Heat-bath dynamics of the paths of a 4-state Markov chain

A doubly infinite sequence of the letters a, b, c, d is a stationary Markov chain, whose transition matrix is [[4,0,2,0], [3,1,1,1], [2,1,1,2], [0,3,1,2]]/6. At rate 1 each site is redrawn given all the others. Bound the generator's gap Δ in equilibrium.

All bounds are rounded outwards (lower ones down, upper ones up). The percentage width comes from the printed bounds, as does the percentage after “at least”, which is rounded down.

Minus the generator is H = Σhᵢ, with projectors hᵢ = 1 − (conditional average over site i). In each context, with a dot for that site, the odds of a:b:c:d are
4:0:1:0 in a·a a·c
12:3:2:0 in b·a
0:1:1:3 in b·b
6:1:1:1 in b·c
0:1:2:2 in b·d
8:3:2:0 in c·a
0:1:1:6 in c·b
4:1:1:2 in c·c
0:1:2:4 in c·d
0:9:2:0 in d·a
0:3:1:6 in d·b
0:3:1:2 in d·c
0:3:2:4 in d·d
Elsewhere its value is forced.
The moves connect all fillings of 2 or more sites, so only constants are invariant.

Path coupling gives Δ ≥ κ if a one-site difference between two copies always heals faster, by κ, than it spreads. The same update rule extends to forbidden configurations, so the copies may pass through those. The difference heals at rate 1, and spreads at the total variation by which it shifts a neighbour's law. When the site beyond is a, b, c, d, that is:
difference | left | right | worst total
a/b | 4/5, 12/17, 3/4, 3/5 | 3/17, 4/5, 2/9, 3/5 | 8/5
a/c | 0, 1/9, 1/4, 1/3 | 3/13, 7/8, 3/8, 5/7 | 29/24
a/d | 4/5, 12/17, 64/91, 16/33 | 9/11, 9/10, 5/6, 7/9 | 17/10
b/c | 4/5, 2/3, 1/2, 4/15 | 20/221, 3/20, 1/6, 6/35 | 34/35
b/d | 0, 1/5, 5/28, 7/45 | 12/17, 1/10, 2/3, 8/45 | 77/85
c/d | 4/5, 2/3, 1/2, 1/6 | 8/13, 7/40, 1/2, 4/21 | 92/65
So κ = 1 − 17/10 = −7/10, which fails.

H² is H plus anticommutators, and only nearby ones can be negative. They obey {hᵢ,hⱼ} ≥ −c(hᵢ + hⱼ), with c the largest canonical correlation below 1 between the two sites, given the rest. The leading cases, one for each nonzero value:
context | joint weights | c²
a··b | [[0,0,4,0], [0,0,0,0], [0,1,1,6], [0,0,0,0]] | 7/10
a··d | [[0,0,8,0], [0,0,0,0], [0,1,2,4], [0,0,0,0]] | 4/7
b··a | [[48,0,12,0], [12,3,2,0], [8,3,2,0], [0,9,2,0]] | 845325x² − 437650x + 2688 = 0, x = 0.512
b··b | [[0,0,6,0], [0,1,1,3], [0,1,1,6], [0,3,1,6]] | 22500x² − 13925x + 444 = 0, x = 0.585
b··c | [[24,0,6,0], [6,1,1,1], [4,1,1,2], [0,3,1,2]] | 0.491
b··d | [[0,0,12,0], [0,1,2,2], [0,1,2,4], [0,3,2,4]] | 70875x² − 37030x + 1168 = 0, x = 0.489
c··a | [[32,0,8,0], [12,3,2,0], [8,3,2,0], [0,18,4,0]] | 632060x² − 375324x + 2451 = 0, x = 0.587
c··b | [[0,0,4,0], [0,1,1,3], [0,1,1,6], [0,6,2,12]] | 11200x² − 5310x + 141 = 0, x = 0.446
c··c | [[16,0,4,0], [6,1,1,1], [4,1,1,2], [0,6,2,4]] | 393120x³ − 226653x² + 5492x − 18 = 0, x = 0.551
d··a | [[0,0,0,0], [36,9,6,0], [8,3,2,0], [0,18,4,0]] | 401115x² − 161018x + 144 = 0, x = 0.401
So c ≤ 0.837: H² ≥ (1 − 2c)H has coefficient −0.674 and fails.

The transfer matrix on a, b, c, d is [[4,0,2,0], [3,1,1,1], [2,1,1,2], [0,3,1,2]]/6. From (6x + 1)(6x − 1)(3x − 1)(x − 1) = 0 its top eigenvalue is 1, with left vector (32, 10, 17, 11) and right (1, 1, 1, 1). So P(aa) = 32/105, P(ac) = 16/105, P(ba) = 1/14, P(bb) = 1/42, P(bc) = 1/42, P(bd) = 1/42, P(ca) = 17/210, P(cb) = 17/420, P(cc) = 17/420, P(cd) = 17/210, P(db) = 11/140, P(dc) = 11/420, P(dd) = 11/210.

Upper bounds. A test function Σₓe^(ikx)uₓ gives Δ ≤ f/S, its Dirichlet form over its variance, per site. Below, [w] is 1 where the string w occurs and 0 elsewhere. For u = [a] at k = 0, f sums probability × rate × |change|² over one direction of each move that contributes: a(c→a)a 16/315 × 4/5 × 1; a(c→a)c 8/315 × 4/5 × 1; b(b→a)a 1/84 × 12/17 × 1; b(b→a)c 1/252 × 2/3 × 1; b(c→a)a 1/126 × 12/17 × 1; b(c→a)c 1/252 × 2/3 × 1; b(d→a)c 1/252 × 2/3 × 1; c(b→a)a 17/840 × 8/13 × 1; c(b→a)c 17/2520 × 1/2 × 1; c(c→a)a 17/1260 × 8/13 × 1; c(c→a)c 17/2520 × 1/2 × 1; c(d→a)c 17/1260 × 1/2 × 1. S is the Fourier sum of the covariances at all distances, and both come from unrounded values. The best few distinct bounds from each length of string, with k the best multiple of π/2 or π/3 for each u:
u | mean | covariance at distance 0, 1, … | k | S | f | Δ ≤
[a] | 16/35 | 304/1225, 352/3675, 496/11025 | 0 | 0.57693 | 0.11714 | 0.204
[d] | 11/70 | 649/4900, 407/14700, 143/9800 | 0 | 0.2306 | 0.07085 | 0.308
[a] − [b] | 11/35 | 614/1225, 194/1225, 302/3675 | 0 | 1.066 | 0.2553 | 0.240
[a] − [d] | 3/10 | 367/700, 187/700, 47/450 | 0 | 2417/1750 | 0.207 | 0.150
[aa] | 32/105 | 0.212, 0.110, 0.0426 | 0 | 0.579 | 0.218 | 0.377
[cd] | 17/210 | 0.0744, −289/44100, −68/33075 | π/3 | 0.07424 | 0.04528 | 0.610
Optimizing u on 2, 3, 4, 5 sites (9, 30, 99, 327 parameters, 0.4 s) gives Δ ≤ 0.126, 0.1155, 0.11489, 0.11484 at k = 0.

Lower bounds. Let εₘ be the least nonzero level of m consecutive terms with the worst fixed boundary. Terms more than 1 apart commute, so their products are ≥ 0, and ‖h‖ ≤ 1. Squaring the block and adding its translates, as Knabe did, then gives Δ ≥ (mεₘ − 1)/(m − 1), which no length below makes positive. A semidefinite program also finds a γ for which H² − γH splits into positive m-term pieces and positive distant products, so Δ ≥ γ.
m | largest matrix | εₘ ≥ | that boundary | unknowns in the program | γ | seconds
2 | 13 | 0.1633 | a…b | 42 | fails (≈ −0.14) | 0.04
3 | 43 | 0.1744 | b…b | 618 | 0.102 | 0.3
4 | 142 | 0.1564 | c…a | 7288 | 0.11427 | 57

So 0.11427 ≤ Δ ≤ 0.11484, a width of 0.50% of the upper bound. The level ε₄ exceeds Δ by at least 36%.